A strict-correlation bound on the ground state of two dipoles hopping on 11 sites of a square lattice

A finite lattice model has two spin-polarized fermionic dipoles, at most one per site. The sites are A (0,0), B (3,0), C (0,1), D (1,1), E (2,1), F (3,1), G (4,1), H (2,2), J (3,2), K (3,3), L (3,4):

  A     B
  C D E F G
      H J
        K
        L

The dipolar pair energy 216/r³ is rounded to w = 216, 76, 27, 19, 10, 8, 7, 5, 3, 3, 3, 2 at squared distances r² = 1, 2, 4, 5, 8, 9, 10, 13, 16, 17, 18, 25. A trap 11r² around E gives the rounded site energies v = A 55, B 22, C 44, D 11, E 0, F 11, G 44, H 11, J 22, K 55, L 110. With n_i counting the particles on site i, the Hamiltonian is Ĥ = T + Σ v_i n_i + W, where W is the total repulsion and T hops with amplitude −t = −50 along the bonds AC, BF, CD, DE, EF, EH, FG, FJ, HJ, JK, KL. E₀ is its lowest eigenvalue.

Bounds are rounded outwards (lower ones down, upper ones up). Gaps come from the printed numbers.

The pair energies are
  B   C   D   E   F   G   H   J   K   L
A 8 216  76  19   7   3  10   5   3   2
B     7  19  76 216  76  19  27   8   3
C       216  27   8   3  19   7   5   3
D           216  27   8  76  19  10   5
E               216  27 216  76  19   7
F                   216  76 216  27   8
G                        19  76  19   7
H                           216  76  19
J                               216  27
K                                   216

Upper bounds. Without hopping, the best configuration (list of occupied sites) is DF, with repulsion 27 and site energy 22, so E₀ ≤ 49. A trial vector from diagonalizing 55 states gives E₀ ≤ −123.02, with ⟨n⟩ = A 0.17, B 0.07, C 0.43, D 0.35, E 0.15, F 0.36, G 0.06, H 0.10, J 0.26, K 0.05, L 0.01 (rounding makes them total 2.01). Gaps are relative to the 172.02 that hopping gains.

Lower bounds. For any potential u, Ĥ = (T + Σ (v_i + u_i) n_i) + (W − Σ u_i n_i). The first part describes free fermions, and is at least the sum of its lowest filled levels, which are rounded down here. The second is classical, and is at least its minimum over the 55 configurations.
1. Take u = 0. The filled levels sum to −110.45 − 50.48 = −160.93. The classical minimum is 2, at AL. So E₀ ≥ −158.93 (gap 21%).
2. Take u = −v, which leaves bare hopping. The filled levels sum to −124.25 − 78.09 = −202.34. The classical minimum is 27 + 22 = 49, at DF. So E₀ ≥ −153.34 (gap 18%).
3. Take the mean field of the trial occupations, Σ_{j≠i} w_ij ⟨n_j⟩, rounded and shifted: u = (100, 86, 96, 135, 190, 112, 86, 131, 111, 58, 0). The filled levels sum to 10.73 + 52.73 = 63.46. The classical minimum is 19 − 290 = −271, at AE. So E₀ ≥ −207.54 (gap 49%).
4. Maximize over u, which is Kohn–Sham theory with the strictly correlated functional, and round: u = (12, 21, 20, 39, 58, 39, 20, 49, 31, 12, 0). The filled levels sum to −69.60 − 18.98 = −88.58. The classical minimum is 19 − 70 = −51, at AE (tied with 10 others). So E₀ ≥ −139.58 (gap 9.6%).

Before u is rounded, mixtures of the free ground states and of the classical minima share one density, A 0.10, B 0.08, C 0.31, D 0.40, E 0.26, F 0.34, G 0.06, H 0.11, J 0.26, K 0.07, L 0.01 (uncertified). The determinant of the filled levels is itself a trial state, with energy at most −110.5. The gap of 16.56 has two sources: the trial vector lies 6.27 above step 4's sum of levels and 10.29 above its classical minimum. Eight of the vector's likeliest configurations are
configuration | repulsion W | Σu | W − Σu above its minimum | probability
CF | 8 | 59 | 0 | 0.158
DF | 27 | 78 | 0 | 0.132
DJ | 19 | 70 | 0 | 0.102
CJ | 7 | 51 | 7 | 0.101
AF | 7 | 51 | 7 | 0.057
CE | 27 | 78 | 0 | 0.057
CH | 19 | 69 | 1 | 0.047
AJ | 5 | 43 | 13 | 0.035

Changing the hopping, with u optimized anew and each gap relative to that hopping's gain:
t | E₀ ≥, with u = 0 | E₀ ≥, best u | E₀ ≤ | gap
5 | 4.6 | 36.30 | 40.39 | 48%
15 | −27.4 | −0.82 | 9.69 | 27%
50 | −159.0 | −139.58 | −123.02 | 9.6%
100 | −357.2 | −340.88 | −321.01 | 5.4%
300 | −1163.0 | −1149.30 | −1125.27 | 2.0%